How many s, p, d, f and g electrons does Fm¹³⁺ have?

The fermium ion Fm¹³⁺ has 87 electrons and a fixed nucleus, with H = Σᵢ(−½∇ᵢ² − 100/rᵢ) + W (continuum, nonrelativistic, atomic units), where W sums 1/rᵢⱼ over 3741 pairs. Let n count the electrons with orbital angular momentum l. Bound ⟨n⟩ in an exact ground state, of energy E.

Bounds are rounded outwards (lower ones down, upper ones up). The gap and percentages come from the printed numbers.

The Hartree–Fock determinant [Xe] 4f¹⁴ 5d¹⁰ 5f⁸ 6s ⁸F gives E ≤ −31235. So for any number t, a lower bound L on H + tn gives, in the ground state, t⟨n⟩ ≥ L − E ≥ L + 31235. Smearing the 87 electrons to Gaussians of width s lowers their repulsion, and their difference from a screening charge (charges q shaped like exp(−r²/a²)) has a positive Coulomb energy. Dropping that square gives Onsager's inequality W ≥ Σᵢu(rᵢ) − D, with u(r) = maxₛ[Σq erf(r/√(a² + s²))/r − 1/(√(2π)s)] and D = ΣΣqq′/√(π(a² + a′²)). That leaves independent electrons, whose lowest levels we add up. At t = 0, (q, a) = (3.3, 0.02), (13.4, 0.07), (34.6, 0.21), (35.3, 0.59) gives D ≤ 11338.63 (the unrounded sum of self-energies near 217, 1023, 2274, 843 and cross terms near 685, 611, 223, 2363, 898, 2201). At a few radii, with one term for each Gaussian and the smeared electron's self-energy last, adding the terms as rounded:

r | best s | u(r) | screened charge 100 − ru
0.01 | 0.011 | 153 + 212 + 186 + 67 − 36 = 582 | 94.2
0.03 | 0.016 | 99 + 199 + 184 + 67 − 25 = 524 | 84.3
0.1 | 0.035 | 33.0 + 124.5 + 170.7 + 66.8 − 11.4 = 383.6 | 61.6
0.3 | 0.082 | 11.0 + 44.7 + 108.4 + 61.6 − 4.9 = 220.8 | 33.8
1 | 0.30 | 3.30 + 13.40 + 34.60 + 34.15 − 1.33 = 84.12 | 15.9
3 | 1.2 | 1.10 + 4.46 + 11.53 + 11.75 − 0.33 = 28.51 | 14.5

Lower bounds on the filled levels of −½∇² − 100/r + u are 1s² −4432.86, 2s² −794.69, 2p⁶ −773.40, 3s² −214.28, 3p⁶ −203.22, 3d¹⁰ −181.95, 4s² −63.53, 4p⁶ −58.15, 4d¹⁰ −47.90, 4f¹⁴ −33.57, 5s² −20.84, 5p⁶ −18.58, 5d¹⁰ −14.47, 5f⁹ −9.36, so E ≥ −20369.92 − 11338.63 ≥ −31709. That gap, 474 or 1.5% of the upper bound's size, gets divided by t, so t can't be small, while a large t distorts the atom.

The term tn shifts every level of one l by t, so t > 0 bounds the count from below and t < 0 from above. Each time the screening is refitted and the levels are refilled. An l that the determinant leaves empty is only lowered. The table has the best t of a round series, and, if that gives information, a smaller and a larger one.

l | t | L | count
s | 100 | −30976 | ≥ 2.5
s | 200 | −30376 | ≥ 4.2
s | 500 | −29156 | ≥ 4.1
s | −20 | −32041 | ≤ 40.3
s | −50 | −32960 | ≤ 34.5
s | −100 | −35009 | ≤ 37.8
p | 100 | −30125 | ≥ 11.1
p | 200 | −28925 | ≥ 11.5
p | 500 | −27044 | ≥ 8.3
p | −20 | −32384 | ≤ 57.5
p | −50 | −33721 | ≤ 49.8
p | −100 | −36525 | ≤ 52.9
d | 20 | −31252 | ≥ −0.9 (no information)
d | 50 | −30678 | ≥ 11.1
d | 100 | −30175 | ≥ 10.6
d | −20 | −32476 | ≤ 62.1
d | −50 | −33918 | ≤ 53.7
d | −100 | −36937 | ≤ 57.1
f | 20 | −31416 | ≥ −9.1 (no information)
f | 50 | −31179 | ≥ 1.1
f | 100 | −31179 | ≥ 0.5
f | −20 | −32316 | ≤ 54.1
f | −50 | −33546 | ≤ 46.3
f | −100 | −36162 | ≤ 49.3
g | −20 | −31949 | ≤ 35.7
g | −50 | −32821 | ≤ 31.8
g | −100 | −35115 | ≤ 38.8

With the s levels lowered by 50, (q, a) = (4.3, 0.023), (17.5, 0.086), (41.3, 0.27), (19.6, 3.3) gives D ≤ 9301.36 and, per electron, the lower bounds 1s² −4513.67, 2s² −874.58, 2p⁶ −803.26, 3s² −293.28, 3p⁶ −232.21, 3d¹⁰ −211.06, 4s² −140.21, 5s² −93.39, 4p⁶ −84.86, 4d¹⁰ −74.79, 6s² −74.51, 7s² −64.93, 4f¹⁴ −60.88, 8s² −59.52, 9s² −56.30, 10s² −54.36, 11s² −53.16, 12s² −52.41, 13s² −51.90, 14s² −51.55, 15s² −51.28, 16s² −51.08, 17s² −50.93, 18s −50.80, so H + tn ≥ −23657.72 − 9301.36 ≥ −32960. Compared with t = 0, the filling has 2 more in 6s, 2 more in 7s, 2 more in 8s, 2 more in 9s, 2 more in 10s, 2 more in 11s, 2 more in 12s, 2 more in 13s, 2 more in 14s, 2 more in 15s, 2 more in 16s, 2 more in 17s and 1 more in 18s, with 6 fewer in 5p, 10 fewer in 5d and 9 fewer in 5f. Hence the s count is ≤ (−32960 + 31235)/(−50) ≤ 34.5.

With the d levels raised by 50, (q, a) = (3.4, 0.02), (12.9, 0.071), (31.6, 0.2), (38, 0.64) gives D ≤ 10606.46 and, per electron, the lower bounds 1s² −4447.26, 2s² −808.74, 2p⁶ −787.74, 3s² −226.13, 3p⁶ −215.22, 3d¹⁰ −144.38, 4s² −72.37, 4p⁶ −67.05, 4f¹⁴ −43.03, 5s² −25.20, 5p⁶ −22.81, 5f¹⁴ −12.81, 6s² −10.72, 6p⁶ −9.77, 5g⁷ −7.07, so H + tn ≥ −20071.43 − 10606.46 ≥ −30678. Compared with t = 0, the filling has 5 more in 5f, 7 more in 5g, 2 more in 6s and 6 more in 6p, with 10 fewer in 4d and 10 fewer in 5d. Hence the d count is ≥ (−30678 + 31235)/50 ≥ 11.1.

With the f levels lowered by 50, (q, a) = (4.1, 0.022), (16.5, 0.084), (39.6, 0.25), (26.1, 0.93) gives D ≤ 10658.34 and, per electron, the lower bounds 1s² −4443.91, 2s² −805.38, 2p⁶ −784.26, 3s² −223.63, 3p⁶ −212.56, 3d¹⁰ −191.41, 4f¹⁴ −92.30, 4s² −72.09, 4p⁶ −66.73, 5f¹⁴ −64.82, 6f¹⁴ −56.67, 4d⁹ −56.57, so H + tn ≥ −22887.61 − 10658.34 ≥ −33546. Compared with t = 0, the filling has 5 more in 5f and 14 more in 6f, with 1 fewer in 4d, 2 fewer in 5s, 6 fewer in 5p and 10 fewer in 5d. Hence the f count is ≤ (−33546 + 31235)/(−50) ≤ 46.3.

Taking the best rows, and that each count lies between 0 and 87:

l | determinant | certified
s | 2 + 2 + 2 + 2 + 2 + 1 | 4.2 to 34.5
p | 6 + 6 + 6 + 6 | 11.5 to 49.8
d | 10 + 10 + 10 | 11.1 to 53.7
f | 14 + 8 | 1.1 to 46.3
g | 0 | 0.0 to 31.8

The lower bounds account for 27.9 of the 87 electrons, or 32%. The table shows a positive mean count for s, p, d and f, and leaves that open for g.